Counting the levels of NeN¹⁶⁺ under −50/9 at R = 3

An electron in ℝ³ has H = −½Δ − 10/r_A − 7/r_B in atomic units, with A and B fixed 3 apart. How many states, not counting spin, lie below E = −50/9?

Intervals for energies are rounded outwards (lower ends down, upper ends up). The percentage comes from the printed numbers.

The united atom, of charge 17, has n < 51/10 there, or 1 + 4 + 9 + 16 + 25 = 55 states. The classical phase space holds 29.1. None of this is a proof.

With ξ = (r_A+r_B)/3, η = (r_B−r_A)/3 and axial angular momentum ±m, 2r_Ar_B(H + 50/9) splits into
X = −∂(ξ²−1)∂ + m²/(ξ²−1) + 25(ξ²−1) − 51ξ and Y = −∂(1−η²)∂ + m²/(1−η²) + 25(1−η²) − 9η.
Its positive prefactor keeps the number of negative directions, so each pair of eigenvalues with αᵢ + βⱼ < 0 is one level under −50/9, whose united-atom name has l = j+m and n = i+l+1. On Laguerre and Legendre series X and Y are diagonal plus squares. Dropping all squares gives αᵢ ≥ 10(2i+m+1) − m²/4 − 71.91 and βⱼ ≥ l(l+1) − 9. Keeping the squares among the first N and L coefficients raises these floors, and setting the other coefficients to zero gives ceilings. That brackets the number of levels at each m:
N | L | m=0 | m=1 | m=2 | m≥3 | states | time
0 | 0 | 0–24 | 0–16 | 0–10 | 0–8 | 0–92 | 1 ms
2 | 3 | 6–22 | 4–14 | 2–7 | 0–2 | 18–68 | 9 ms
3 | 5 | 10–16 | 5–9 | 2–3 | 0 | 24–40 | 10 ms
4 | 7 | 11–12 | 6 | 2 | 0 | 27–28 | 10 ms
5 | 9 | 11 | 6 | 2 | 0 | 27 | 20 ms

Here are the eigenvalues, each certified to a unit in its last place, and the last β with which each α has a negative sum. All of them grow with m, so the first empty m ends the list.
m = 0: α = −46.3, −32.2, −13.2, 9.3, …; β = 0.9, 16.8, 18.3, 27.6, 33.6, 43.4, 55.1, …. −46.3 pairs up to 43.4 (1sσ to 6hσ); −32.2 pairs up to 27.6 (2sσ to 5fσ); −13.2 pairs up to 0.9 (3sσ).
m = 1: α = −40.76, −23.75, −2.84, …; β = 10.79, 23.72, 26.10, 34.45, 43.66, …. −40.76 pairs up to 34.45 (2pπ to 5gπ); −23.75 pairs up to 23.72 (3pπ, 4dπ).
m = 2: α = −34.7, −15.3, …; β = 20.7, 30.3, 35.3, …. −34.7 pairs up to 30.3 (3dδ, 4fδ).
m = 3: α = −28.3, …; β = 30.5, …. No sum is negative.
That makes exactly 11 + 2×(6 + 2) = 27 states.

Compared with the united atom, 6hσ has sunk below −50/9 while 17 levels have risen above −50/9. The last level in is 4dπ, in [−5.5596, −5.5595], and the first out is 5gδ, in [−5.4728, −5.4727]. Phase space was 7.8% too high.

At R = 1.5, X's last terms become 6.25(ξ²−1) − 25.5ξ, and Y's 6.25(1−η²) − 4.5η.
m = 0: α = −28.2, −21.4, −11.9, 0.7, …; β = 0.4, 6.6, 9.4, 15.4, 23.3, 33.2, …. −28.2 pairs up to 23.3 (1sσ to 5gσ); −21.4 pairs up to 15.4 (2sσ to 5fσ); −11.9 pairs up to 9.4 (3sσ to 5dσ).
m = 1: α = −27.2, −18.0, −6.5, 7.5, …; β = 5.3, 10.2, 15.6, 23.4, 33.3, …. −27.2 pairs up to 23.4 (2pπ to 5gπ); −18.0 pairs up to 15.6 (3pπ to 5fπ); −6.5 pairs up to 5.3 (4pπ).
m = 2: α = −25.6, −14.4, −1.2, …; β = 10.6, 16.2, 23.8, 33.6, …. −25.6 pairs up to 23.8 (3dδ to 5gδ); −14.4 pairs up to 10.6 (4dδ).
m = 3: α = −23.5, −10.7, …; β = 17.2, 24.5, …. −23.5 pairs up to 17.2 (4fφ).
m = 4: α = −21.2, …; β = 25.4, …. No sum is negative.
That makes exactly 12 + 2×(8 + 4 + 1) = 38 states. From R = 3, the list gains 4fφ, 4dδ, 4pπ, 4pσ, 5gδ, 5fπ and 5dσ but loses 6hσ.

At R = 6, X's last terms become 100(ξ²−1) − 102ξ, and Y's 100(1−η²) − 18η.
m = 0: α = −86.6, −52.8, −14.4, 27.8, …; β = 1.9, 36.0, 39.6, 69.2, 72.2, 94.7, …. −86.6 pairs up to 72.2 (1sσ to 5gσ); −52.8 pairs up to 39.6 (2sσ to 4dσ); −14.4 pairs up to 1.9 (3sσ).
m = 1: α = −70.9, −34.7, 5.7, …; β = 21.8, 53.8, 57.2, 84.1, …. −70.9 pairs up to 57.2 (2pπ to 4fπ); −34.7 pairs up to 21.8 (3pπ).
m = 2: α = −55.0, −16.5, …; β = 41.7, 71.5, …. −55.0 pairs up to 41.7 (3dδ).
m = 3: α = −38.8, …; β = 61.6, …. No sum is negative.
That makes exactly 9 + 2×(4 + 1) = 19 states. From R = 3, the list loses 4fδ, 4dπ, 5gπ, 5fσ and 6hσ.